Ground-state bootstrap of a soft mode with two components

On the whole of ℝ², with ħ = 1, H = ½(p_x² + p_y²) + V and
  V = −(x² + y²) + (x² + y²)² + 3x.
Bound the ground energy E₀ on both sides.

Bounds, including derived ones, are rounded outwards (lower ones down, upper ones up). Widths, growth factors and percentages come from the printed numbers, and keep two significant digits.

Expanded, V = x⁴ + 2x²y² + y⁴ − x² − y² + 3x. The ground state is invariant under y → −y. The partial derivatives of V are
  V_x = 4x³ + 4xy² − 2x + 3
  V_y = 4x²y + 4y³ − 2y
Stationarity, ⟨[H, O]⟩ = 0, gives
  O = xp_x: ⟨p_x²⟩ = 4⟨x⁴⟩ + 4⟨x²y²⟩ − 2⟨x²⟩ + 3⟨x⟩
  O = yp_y: ⟨p_y²⟩ = 4⟨x²y²⟩ + 4⟨y⁴⟩ − 2⟨y²⟩
  O = p_x: 4⟨x³⟩ + 4⟨xy²⟩ − 2⟨x⟩ + 3 = 0
So E₀ = ⟨ε⟩, with ε = 3x⁴ + 6x²y² + 3y⁴ − 2x² − 2y² + 4.5x.

Every state has ⟨O†O⟩ ≥ 0, and the ground state also has ⟨O†[H, O]⟩ ≥ 0, as O cannot lower its energy. For O = ∂_x + W, with a polynomial W, these are ⟨P⟩ ≥ 0 and ⟨N⟩ ≥ 0, where
  P = xV_x + W² − W_x, N = ½V_xx − 2WV_x + 0.5|∇W|², and likewise in the other variables.

From below:
  O = ∂_x + 1.9 + 0.9x − 1.1x² − 1.1y²: P₁ = 5.21x⁴ + 6.42x²y² + 1.21y⁴ − 1.98x³ − 1.98xy² − 5.37x² − 4.18y² + 8.62x + 2.71
  O = ∂_y + 1.5y: P₂ = 4x²y² + 4y⁴ + 0.25y² − 1.5
  ε − 0.5P₁ − 0.5P₂ = 0.395x⁴ + 0.79x²y² + 0.395y⁴ + 0.99x³ + 0.99xy² + 0.685x² − 0.035y² + 0.19x − 0.605
This equals −0.75 + vᵀGv, where the positive pivots of G's Gaussian elimination show that it is a sum of squares:
  v = (x² + y², x, 1), G = [0.395, 0.495, −0.0175; 0.495, 0.72, 0.095; −0.0175, 0.095, 0.145], pivots ≈ 0.40, 0.10, 0.0071
Hence E₀ ≥ −0.75.

From above:
  O = ∂_x + 3.1x + 0.3y²: N₃ = −2.4x³y² − 2.4xy⁴ − 24.8x⁴ − 24.8x²y² + 1.2xy² + 18.4x² + 0.38y² − 18.6x + 3.805
  O = ∂_y + 2y − 0.2xy: N₄ = 1.6x³y² + 1.6xy⁴ − 16x²y² − 16y⁴ − 0.8xy² + 2.02x² + 14.02y² − 0.4x + 1
  −ε − 0.2N₃ − 0.3N₄ + 0.6V_x = 1.96x⁴ + 3.76x²y² + 1.8y⁴ + 2.4x³ + 2.4xy² − 2.286x² − 2.282y² − 1.86x + 0.739
This equals −0.46 + Σ vᵀGv:
  v = (y², x², x, 1), G = [1.8, 1.6397, 1.0143, −1.27905; 1.6397, 1.96, 1.2, −1.515; 1.0143, 1.2, 0.744, −0.93; −1.27905, −1.515, −0.93, 1.199], pivots ≈ 1.8, 0.47, 0.0091, 0.027
  v = (xy, y), G = [0.4806, 0.1857; 0.1857, 0.2761], pivots ≈ 0.48, 0.20
Hence E₀ ≤ 0.46.

Give weight 1 to x and y and weight 2 to each momentum. Both conditions, for all O up to a total weight, and stationarity, for products of two such O, form a semidefinite program in the moments. Its least and greatest ⟨H⟩ bound E₀, and its duals are checked exactly. The width between the bounds is relative to the zero-point energy, E₀ − min V ≈ 2.50.

constraints | free moments | lower | upper | width | seconds
⟨V⟩ with position moments only | 8 | −3.0466 | none | — | 0.02
weight 2, without ⟨O†[H, O]⟩ ≥ 0 | 7 | −0.70 | none | — | 0.02
weight 2 (8 operators) | 9 | −0.70 | 0.15 | 0.34 | 0.04
weight 3 (16 operators) | 19 | −0.5553 | −0.540 | 0.0061 | 0.07
weight 4 (30 operators) | 29 | −0.551428 | −0.55117 | 1.0×10⁻⁴ | 0.2
weight 5 (50 operators) | 47 | −0.55140723 | −0.55140719 | 1.6×10⁻⁸ | 0.8

Trial states give E₀ ≤ −0.526 (Hartree product) and E₀ ≤ −0.55140721 (44 oscillator states a variable). The bootstrap's upper bound passes the first at weight 3.

With constraints left out at weight 4, each bound's distance from the opposite end of the best interval, [−0.55140723, −0.55140721], grows by the factor in brackets:

restriction | lower | upper
momenta appear in no product | −0.564 (×610) | 0.01 (×2400)
no product of two momenta | −0.55153 (×5.9) | −0.55099 (×1.8)
⟨O†O⟩ only without momenta | −0.620 (×3300) | −0.5425 (×38)
⟨O†[H, O]⟩ ≥ 0 only to weight 3, stationarity kept | −0.5544 (×140) | −0.540 (×48)
⟨O†O⟩ only to weight 3 | −0.55197 (×27) | −0.5495 (×8.0)

The same constraints bound other means. The further columns are uncertified.

mean of | certified at weight 4 | a loose optimum at weight 2, without ⟨O†[H, O]⟩ ≥ 0 | Hartree product state
x | [−0.81235, −0.81212] | −0.77 | −0.81
x² | [0.84511, 0.84542] | 0.78 | 0.84
y² | [0.25850, 0.25853] | 0.32 | 0.25
x²y² | [0.19275, 0.19279] | 0.22 | 0.21
x⁴ | [1.19720, 1.19771] | 1.08 | 1.18
p_x² | [1.43319, 1.43410] | 1.34 | 1.44

O = y + 0.21xy − 0.05y³ has zero mean, ⟨O[H, O]⟩ ≤ 0.3233 and ⟨O²⟩ ≥ 0.1703, so E₁ − E₀ ≤ 1.899 (diagonalization gives 1.896). A Gaussian with variances 0.17 and 0.24, centred at (−0.82, 0), gives E₀ ≤ −0.4844, above the best upper bound by 2.7% of the zero-point energy. The harmonic approximation min V + ½Σω, with min V ≈ −3.0465 and ω ≈ 1.659, 3.501, gives −0.4665, which is provably too high.